Two-orbital bosons with pair exchange on the Union Jack lattice at filling 2

Each site of the infinite Union Jack lattice (a square lattice of A sites, with a B site in every square joined to its corners) holds any number of bosons a and b, with n = n_a + n_b. An A site (1/2 of all) has 4 square bonds and 4 diagonal bonds, and a B site has 4 diagonal bonds.
H = −Σ_square K_ij − 2 Σ_diagonal K_ij + Σ u_i, with K_ij = a_i†a_j + b_i†b_j + h.c. and u = 55n(n − 1) − 5(a†² + b†²)(a² + b²).
Bound e, the lowest energy per site at mean density ⟨n⟩ = 2.

Bounds and percentage ranges are rounded outwards (lower ends down, upper ends up). Gaps and other percentages come from the printed numbers.

Anderson's bound writes H as a sum of overlapping cluster Hamiltonians h, each at least its lowest level. A chemical potential handles the density: replacing u by v = u − 140n shifts e by −280. Each h conserves N = Σ n, so small N can be diagonalized (levels at or near the minimum are rounded down, to certified floors). For the tail of large N, h is bounded by a sum of one-site floors, since ±K_ij ≤ n_i + n_j, and (a†² + b†²)(a² + b²) ≤ n² gives u ≥ −55n + 50n².
A square bond has h = −K₁₂ + (1/12)(v₁ + v₂). For N = 0…4 the lowest levels are 0, −12.667, −23.833, −29.266, −32.5564. For whole n the floor is (25/6)n² − 17.25n ≥ 3.6n − 25.05 on each end, so h ≥ 3.6N − 50.1, which is at least −32.1 from N = 5 on.
A diagonal bond, from A to B, has h = −2K₁₂ + (1/6)v₁ + ¼v₂. For N = 0…4 the lowest levels are 0, −35.333, −59.301, −72.797, −80.5888. For whole n the floor is (25/3)n² − 34.5n ≥ 8n − 52.5 on A and 12.5n² − 50.75n ≥ 8n − 67.5 on B, so h ≥ 8N − 120, which is at least −80 from N = 5 on.
So e ≥ 280 − 32.5564 + 2 × (−80.5888) ≥ 86.266.

Trial states bound e from above. The best Gutzwiller product of one-site states that was found has n = 2 on A, and n = 2 on B. On-site energy 90 and hopping 0 give, allowing 0.001 for rounding errors, e ≤ 90.001. Products of clusters of 2 sites, holding 1/4 of the diagonal bonds, give 89.855. Those of 3 sites, holding 1/6 of the square bonds and 1/3 of the diagonal bonds, give 89.790. A pair gas starts from n = 2 everywhere, each site in its lowest state, with energy 90. Exciting a bond to the normalized first-order correction to its two sites costs Δ = 110, with matrix element τ = 2√2 and 4√2 on square and diagonal bonds. Let ψ be the square root of a distribution that excites disjoint bonds with weight y² each, y = 0.025 and 0.05. As ψ ≥ 0 and no off-diagonal element of H is positive, other hops can be dropped, and a bond that is excited with probability w adds at most w(Δ − 2τ/y). The monomer–dimer recursion gives w ≥ 0.0006101 and 0.002451. With 1 and 2 bonds per site that adds at most −0.640, so e ≤ 89.360.

In the table, a cluster's bonds first have equal weights within a class, each with its share of its ends. Then each u, n and bond gets its own weight. The chemical potential is optimized for every entry. Sectors up to the listed N are certified one by one, on symmetric states, which hold the lowest level by Perron–Frobenius. Gaps from the reweighted bounds to 89.360 are relative to T = 1.25, the size of the retained hopping energy in the pair gas.
clusters | sites | N ≤ | states in the largest sector | e ≥ (equal) | e ≥ (reweighted) | gap | seconds
bonds | 2, 2 | 18 | 1330 | 86.267 | 86.295 | 245% | 2
pairs of adjacent bonds of one class | 3, 3, 3 | 9 | 1036 | 87.467 | 87.872 | 119% | 2
triangles | 3 | 9 | 1036 | 87.878 | 87.878 | 119% | 0.4
two triangles on one bond | 4, 4 | 12 | 26244 | 88.343 | 88.505 | 68% | 30

Once averaged over the lattice's symmetries, a state has the same ⟨n⟩, ⟨u⟩ and ⟨K⟩ throughout each class, and reweighting exploits that. The optimum of the equally weighted two triangles on one bond has these uncertified averages:
part | averages | its best share of the class's u or K
α: 2 A sites of degree 3 | ⟨n⟩ = 2.00, ⟨u⟩ = 92.24 | 0.57
β: 2 B sites of degree 2 | ⟨n⟩ = 2.00, ⟨u⟩ = 91.67 | 0.06
1 square bond α–α | ⟨K⟩ = 0.66 | 0.52
4 diagonal bonds α–β | ⟨K⟩ = 0.74 | 0.27
γ: 2 A sites of degree 2 | ⟨n⟩ = 2.00, ⟨u⟩ = 91.58 | 0.13
δ: 1 A site of degree 3 | ⟨n⟩ = 2.00, ⟨u⟩ = 92.22 | 0.30
ε: 1 B site of degree 3 | ⟨n⟩ = 2.00, ⟨u⟩ = 92.10 | 0.94
2 square bonds γ–δ | ⟨K⟩ = 0.72 | 0.48
2 diagonal bonds γ–ε | ⟨K⟩ = 0.70 | 0.45
1 diagonal bond δ–ε | ⟨K⟩ = 0.71 | 0.28
After reweighting, ⟨u⟩ = 91.85 on A sites, ⟨u⟩ = 91.86 on B sites, ⟨K⟩ = 0.66 on square bonds and ⟨K⟩ = 0.67 on diagonal bonds. Leaving the weights of n, of u or of the bonds unoptimized gives 88.353, 88.346 or 88.390. With all weights free, also making equivalent sites agree on every P(n) up to n = 5 gives 88.506. Thus 88.506 ≤ e ≤ 89.360, and the Gutzwiller bound is too high by 51% to 120% of T.

With the hopping scaled by s, using reweighted triangles:
s | e ≥ | Gutzwiller e ≤
1/4 | 89.881 | 90.001
1/2 | 89.508 | 90.001
3/4 | 88.852 | 90.001
5/4 | 86.548 | 90.001
3/2 | 84.826 | 90.001
2 | 80.176 | 88.647
As e is concave in s, the true hopping energy at s = 1 is at least (84.826 − 89.36)/0.5 = −9.068 and at most (89.36 − 89.881)/0.75 < −0.694.